Sharing out the kinetic energy in HeH₅⁶⁺ as a hexagon

Nuclei 1–6, of charges 2, 1, 1, 1, 1, 1, are fixed in order around a regular hexagon of side 0.8 about the origin of the xy plane, with 1 on the x axis. An electron in ℝ³, at distances r₁, …, r₆ from them, has H = −½Δ − 2/r₁ − 1/r₂ − … − 1/r₆ in atomic units. How well do fragments of fewer than 6 nuclei bound its ground energy E from below?

Bounds are rounded outwards (lower ones down, upper ones up). Gaps, and the percentages of them closed, come from the printed bounds.

The point group C₂v makes the sites within {2,6} and {3,5} equivalent. The distances are
site | to 1 | to 2 | to 3 | to 4 | to 5 | to 6
1 | 0 | 0.8 | 1.39 | 1.6 | 1.39 | 0.8
2 | 0.8 | 0 | 0.8 | 1.39 | 1.6 | 1.39
3 | 1.39 | 0.8 | 0 | 0.8 | 1.39 | 1.6
4 | 1.6 | 1.39 | 0.8 | 0 | 0.8 | 1.39

If H is an average of Hamiltonians with charges on fewer sites, E is at least the average of their ground energies, since H's ground state is a trial state for each of these fragments. If each fragment's weight is shared among its images under C₂v, it's enough to match the total charges 2 on {1}, 2 on {2,6}, 2 on {3,5} and 1 on {4}. Single atoms do best with charge 7 each and the weights 2/7, 2/7, 2/7 and 1/7, which gives E ≥ −24.5. For more sites, a search with linear programs picks weights, and charges in steps of 0.5. Beyond pairs it skips some sets of sites, favouring the most spread out. Pairs are certified in spheroidal coordinates, larger fragments by Birman–Schwinger.

With nearest-neighbour pairs:
−½Δ − 4/r₁ − 3/r₂ (sites 0.8 apart) ≥ −12.09, weight 1/2
−½Δ − 3/r₂ − 4/r₃ (sites 0.8 apart) ≥ −12.09, weight 1/6
−½Δ − 4/r₃ − 3/r₄ (sites 0.8 apart) ≥ −12.09, weight 1/3
The charges add up: (1/2)(4) = 2 on {1}; (1/2)(3) + (1/6)(3) = 2 on {2,6}; (1/6)(4) + (1/3)(4) = 2 on {3,5}; (1/3)(3) = 1 on {4}. So E ≥ −(1/2)(12.09) − (1/6)(12.09) − (1/3)(12.09) ≥ −12.09.

With all pairs:
−½Δ − 3.5/r₁ − 3.5/r₃ (sites 1.39 apart) ≥ −8.99, weight 2/7
−½Δ − 3.5/r₁ − 3.5/r₄ (sites 1.6 apart) ≥ −8.51, weight 2/7
−½Δ − 3.5/r₂ − 3.5/r₅ (sites 1.6 apart) ≥ −8.51, weight 2/7
−½Δ − 3.5/r₂ − 3.5/r₆ (sites 1.39 apart) ≥ −8.99, weight 1/7
The charges add up: (2/7)(3.5) + (2/7)(3.5) = 2 on {1}; (2/7)(3.5) + (1/7)(7) = 2 on {2,6}; (2/7)(3.5) + (2/7)(3.5) = 2 on {3,5}; (2/7)(3.5) = 1 on {4}. So E ≥ −(2/7)(8.99) − (2/7)(8.51) − (2/7)(8.51) − (1/7)(8.99) ≥ −8.72.

With triples:
−½Δ − 2.5/r₁ − 2/r₂ − 3/r₄ (sites 0.8, 1.6, 1.39 apart) ≥ −8.17, weight 1/4
−½Δ − 2/r₁ − 2/r₂ − 2.5/r₅ (sites 0.8, 1.39, 1.6 apart) ≥ −6.76, weight 1/2
−½Δ − 2.5/r₁ − 2.5/r₃ − 2.5/r₅ (sites 1.39, 1.39, 1.39 apart) ≥ −7.54, weight 3/20
−½Δ − 2.5/r₂ − 2.5/r₄ − 2.5/r₆ (sites 1.39, 1.39, 1.39 apart) ≥ −7.54, weight 1/10
The charges add up: (1/4)(2.5) + (1/2)(2) + (3/20)(2.5) = 2 on {1}; (1/4)(2) + (1/2)(2) + (1/10)(5) = 2 on {2,6}; (1/2)(2.5) + (3/20)(5) = 2 on {3,5}; (1/4)(3) + (1/10)(2.5) = 1 on {4}. So E ≥ −(1/4)(8.17) − (1/2)(6.76) − (3/20)(7.54) − (1/10)(7.54) ≥ −7.31.

With quadruples:
−½Δ − 2/r₁ − 1/r₂ − 1.5/r₃ − 2/r₅ (sites 0.8, 1.39, 1.39, 0.8, 1.6, 1.39 apart) ≥ −6.23, weight 4/7
−½Δ − 2/r₁ − 1.5/r₂ − 2/r₄ − 1.5/r₆ (sites 0.8, 1.6, 0.8, 1.39, 1.39, 1.39 apart) ≥ −7.16, weight 1/7
−½Δ − 2/r₁ − 1.5/r₂ − 2.5/r₄ − 1.5/r₆ ≥ −7.60, weight 1/7
−½Δ − 2/r₁ − 2/r₂ − 2.5/r₄ − 2/r₆ ≥ −8.97, weight 1/7
The charges add up: (4/7)(2) + (1/7)(2) + (1/7)(2) + (1/7)(2) = 2 on {1}; (4/7)(1) + (1/7)(3) + (1/7)(3) + (1/7)(4) = 2 on {2,6}; (4/7)(3.5) = 2 on {3,5}; (1/7)(2) + (1/7)(2.5) + (1/7)(2.5) = 1 on {4}. So E ≥ −(4/7)(6.23) − (1/7)(7.16) − (1/7)(7.60) − (1/7)(8.97) ≥ −6.95.

All 6 nuclei together, with 12 Sturmian shells each, give −6.822 ≤ E ≤ −6.811 in 1.1 s. Gaps are measured from −6.811.
fragments | site sets tried | lower | gap/(−E) | previous gap closed | added time
atoms | 4 | −24.5 | 260% | – | –
nearest-neighbour pairs | 3 | −12.09 | 78% | 70% | 0.2 s
all pairs | 9 | −8.72 | 28% | 64% | 0.2 s
triples | 9 | −7.31 | 7.3% | 74% | 5.3 s
quadruples | 6 | −6.95 | 2.0% | 72% | 15 s

By weight, the chosen pairs are 1.51 apart, against 1.20 over all 15 pairs. Searching again without one pair and its equivalents takes −8.72 to −9.43 for {1,3}, −9.02 for {2,6}, −8.99 for {1,4} and −8.86 for {2,5}. The pair bound lets each fragment choose its own state, with these uncertified moments:
state | ⟨−½Δ⟩ | ⟨1/r⟩ at 1 | ⟨1/r⟩ at 2,6 | ⟨1/r⟩ at 3,5 | ⟨1/r⟩ at 4
{1,3}, charges 3.5, 3.5 | 5.39 | 2.05 | – | 2.05 | –
{1,4}, charges 3.5, 3.5 | 5.53 | 2.01 | – | – | 2.01
{2,5}, charges 3.5, 3.5 | 5.53 | – | 2.01 | 2.01 | –
{2,6}, charges 3.5, 3.5 | 5.39 | – | 2.05 | – | –
all 6 | 2.2 | 1.86 | 1.30 | 0.947 | 0.853
On average they pay 5.47 of kinetic energy for 14.2 of attraction, where the real state pays 2.2 for 9.0.

The nuclei repel by at least 18.27, so the −12.09 from nearest-neighbour pairs, unlike the atoms' bound, puts this geometry above −2, the energy of He⁺ and 5 distant bare nuclei.